Casimir bounds for Fe₁₂ as a cubane inside an eight-membered ring

All 12 sites are Fe³⁺ (s = 5/2). H = Σ J Sᵢ·Sⱼ over 26 bonds (model values, cm⁻¹):
J = 40 on 1–6, 1–12, 2–6, 2–8, 3–8, 3–10, 4–10, 4–12, 5–6, 5–12, 6–7, 7–8, 8–9, 9–10, 10–11, 11–12
J = 10 on 1–2, 1–3, 1–4, 1–5, 2–3, 2–4, 2–7, 3–4, 3–9, 4–11
Bound E₀, the lowest of its 2.2×10⁹ energies, by splitting H into solvable pieces.

Bounds, including those in the coupled state's steps, are rounded outwards (lower ones down, upper ones up). Gaps, the slack and its shares come from the printed numbers.

If H is a sum of pieces, E₀ is at least the sum of their lowest eigenvalues. S(A) sums the spins on the sites A, so S(A)² = Σ s(s+1) + 2Σ Sᵢ·Sⱼ. Two such spins of sizes a and b, coupled to c (written a ⊗ b → c), have S(A)·S(B) = [c(c+1) − a(a+1) − b(b+1)]/2. Images are under the 8 symmetries generated by (2 4)(6 12)(7 11)(8 10) and (1 2)(3 4)(5 7)(8 12)(9 11).

Minimizing each bond, E₀ ≥ −10×10×(5/2)×(5/2 + 1) − 16×40×(5/2)×(5/2 + 1) = −6475. That would need S₁·S(2…6,12) = −6×8.75 = −52.5, below its minimum −40.

A star is a site with some of its neighbours. A linear program shares the couplings among stars:
  5 S₁·S(2…6,12) ≥ −5×(5/2)×(15 + 1) = −200; likewise S₂·S(1,3,4,6,7,8), S₃·S(1,2,4,8,9,10) and S₄·S(1,2,3,10,11,12)
  35 S₆·S(1,2,5,7) ≥ −35×(5/2)×(10 + 1) = −962.5; likewise S₈·S(2,3,7,9), S₁₀·S(3,4,9,11) and S₁₂·S(1,4,5,11)
  5 S₅·S(1,6,12) ≥ −5×(5/2)×(15/2 + 1) = −106.25; likewise S₇·S(2,6,8), S₉·S(3,8,10) and S₁₁·S(4,10,12)
Pairs in several pieces get their full J: 2×5 = 10 on 1–2, 1–3, 1–5; 35 + 5 = 40 on 1–6, 5–6 (and pairs equivalent by symmetry). So E₀ ≥ −4×200 − 4×962.5 − 4×106.25 = −5075. No weights do better: ⟨Sᵢ·Sⱼ⟩ = −7.5 on 1–2, 5–6; −6.25 on 1–3, 1–5, 1–6 (and images) obeys all such inequalities at this energy. But it makes S(1,2,3,4)² = 35 + 2×(−4×7.5 − 2×6.25) = −50, below its minimum 0.

Adding triangles and tetrahedra:
  35 S₆·S(1,2,5,7) ≥ −35×(5/2)×(10 + 1) = −962.5; likewise S₈·S(2,3,7,9), S₁₀·S(3,4,9,11) and S₁₂·S(1,4,5,11)
  5 S(1,2,3,4)² ≥ 0
  2.5 S(1,5,6)² ≥ 2.5×(1/2)×(3/2) = 1.875 [8 images]
Pairs in several pieces get their full J: 2×5 = 10 on 1–5; 35 + 5 = 40 on 1–6, 5–6 (and pairs equivalent by symmetry). Subtract the squares' s(s+1) terms, 80×8.75 = 700. So E₀ ≥ −4×962.5 + 8×1.875 − 700 = −4535. Bicliques such as S(1,2)·S(3,4,6) gain nothing.

S(A)², S(B)² and S(A)·S(B) commute, so mixed pieces are solvable too, bonded or not:
  40 S₆·S(1,2,5,7) + 5 S(1,2,5,7)² is least at 5/2 ⊗ 10 → 15/2: 40×(−27.5) + 5×110 = −550 [4 images]
  −6 S(1,3)·S(2,4) + 2 S(1,3)² + 2 S(2,4)² is least at 5 ⊗ 5 → 10: −6×25 + 2×30 + 2×30 = −30
  −10 S₅·S(1,2,4) + 1.5 S(1,2,4)² is least at 5/2 ⊗ 15/2 → 10: −10×18.75 + 1.5×63.75 = −91.875 [4 images]
  −10 S₅·S₇ ≥ −10×(5/2)×(5/2) = −62.5; likewise S₅·S₁₁, S₇·S₉ and S₉·S₁₁
Pairs in several pieces get their full J: 10 + 2×3 − 6 = 10 on 1–2; 4 + 2×3 = 10 on 1–3; 2×10 − 10 = 10 on 1–5; 10 − 10 = 0 on 1–7, 5–7 (and pairs equivalent by symmetry). Subtract the squares' s(s+1) terms, 106×8.75 = 927.5. So E₀ ≥ −4×550 − 30 − 4×91.875 − 4×62.5 − 927.5 = −3775.

Any state's mean energy bounds E₀ from above. A collinear state with 6, 8, 10, 12 down frustrates 1–2, 1–3, 1–4, 1–5, 2–3, 2–4, 2–7, 3–4, 3–9, 4–11 and gives −16×250 + 10×62.5 = −3375. In a coupled state Sᵢ acts as gᵢS(A) (projection theorem), with g = 1 at first. Joining A to B adds the energy K times the product S(A)·S(B), where K = Σ J gᵢgⱼ over the bonds between them:
  Align S(1,2,5,7) to 10: g = 1/4, inner bonds 3×10×6.25 = 187.5.
  Align S(3,4,9,11) to 10: g = 1/4, inner bonds 3×10×6.25 = 187.5.
  Align S(8,12) to 5: g = 1/2.
  S(1,2,5,7) with S₆, 10 ⊗ 5/2 → 15/2: product (63.75 − 110 − 8.75)/2 = −27.5, K = 4×40×(1/4) = 40, energy −1100; g scales by (110 − 27.5)/63.75 = 22/17 and −5/17.
  S(3,4,9,11) with S₁₀, 10 ⊗ 5/2 → 15/2: product (63.75 − 110 − 8.75)/2 = −27.5, K = 4×40×(1/4) = 40, energy −1100; g scales by (110 − 27.5)/63.75 = 22/17 and −5/17.
  S(1,2,5,6,7) with S(3,4,9,10,11), 15/2 ⊗ 15/2 → 15: product (240 − 63.75 − 63.75)/2 = 56.25, K = 4×10×(11/34)×(11/34) = 1210/289, energy < 235.52; g scales by 1/2 and 1/2.
  S(1…7,9,10,11) with S(8,12), 15 ⊗ 5 → 10: product (110 − 240 − 30)/2 = −80, K = 8×40×(11/68)×(1/2) = 440/17, energy −35200/17.
So E₀ ≤ 2×187.5 − 2×1100 + 235.52 − 35200/17 < −3660.0, with S = 10.

method | certified E₀ | relative gap to −3751.5
26 bonds | ≥ −6475.0 | 73%
+ 288 stars | ≥ −5075.0 | 35%
+ 17 triangles and tetrahedra | ≥ −4535.0 | 21%
+ 27 bicliques | ≥ −4535.0 | 21%
13 pieces as above | ≥ −3775.0 | 0.63%
SDP, ⟨O†O⟩ ≥ 0 for O linear in the spins (13 moments, <0.1 s) | ≥ −4725.1 | 26%
SDP, O quadratic (330 moments, 0.3 s) | ≥ −3755.3 | 0.10%
collinear | ≤ −3375.0 | 10%
coupled | ≤ −3660.0 | 2.4%
matrix-product state (80 multiplets kept, S = 10, 4 s) | ≤ −3751.5 | 0

Uncertified ⟨Sᵢ·Sⱼ⟩, averaged over images, in the matrix-product state (coupled state in brackets): 5.92 (6.07) on 1–2, 5.59 (5.89) on 1–3, 6.24 (6.25) on 1–5, −6.84 (−6.67) on 1–6, −6.75 (−6.67) on 5–6. The last split's slack, −3751.5 + 3775 = 23.5, divides among its pieces by how far their means in that state (from unrounded correlations) exceed their minima:
piece | mean | minimum | share with images
−10 S₅·S₇ | −60.34 | −62.5 | 37%
−10 S₅·S(1,2,4) + 1.5 S(1,2,4)² | −90.29 | −91.875 | 27%
40 S₆·S(1,2,5,7) + 5 S(1,2,5,7)² | −548.58 | −550 | 24%
−6 S(1,3)·S(2,4) + 2 S(1,3)² + 2 S(2,4)² | −27.3 | −30 | 11%
Rounding makes the shares total 99%.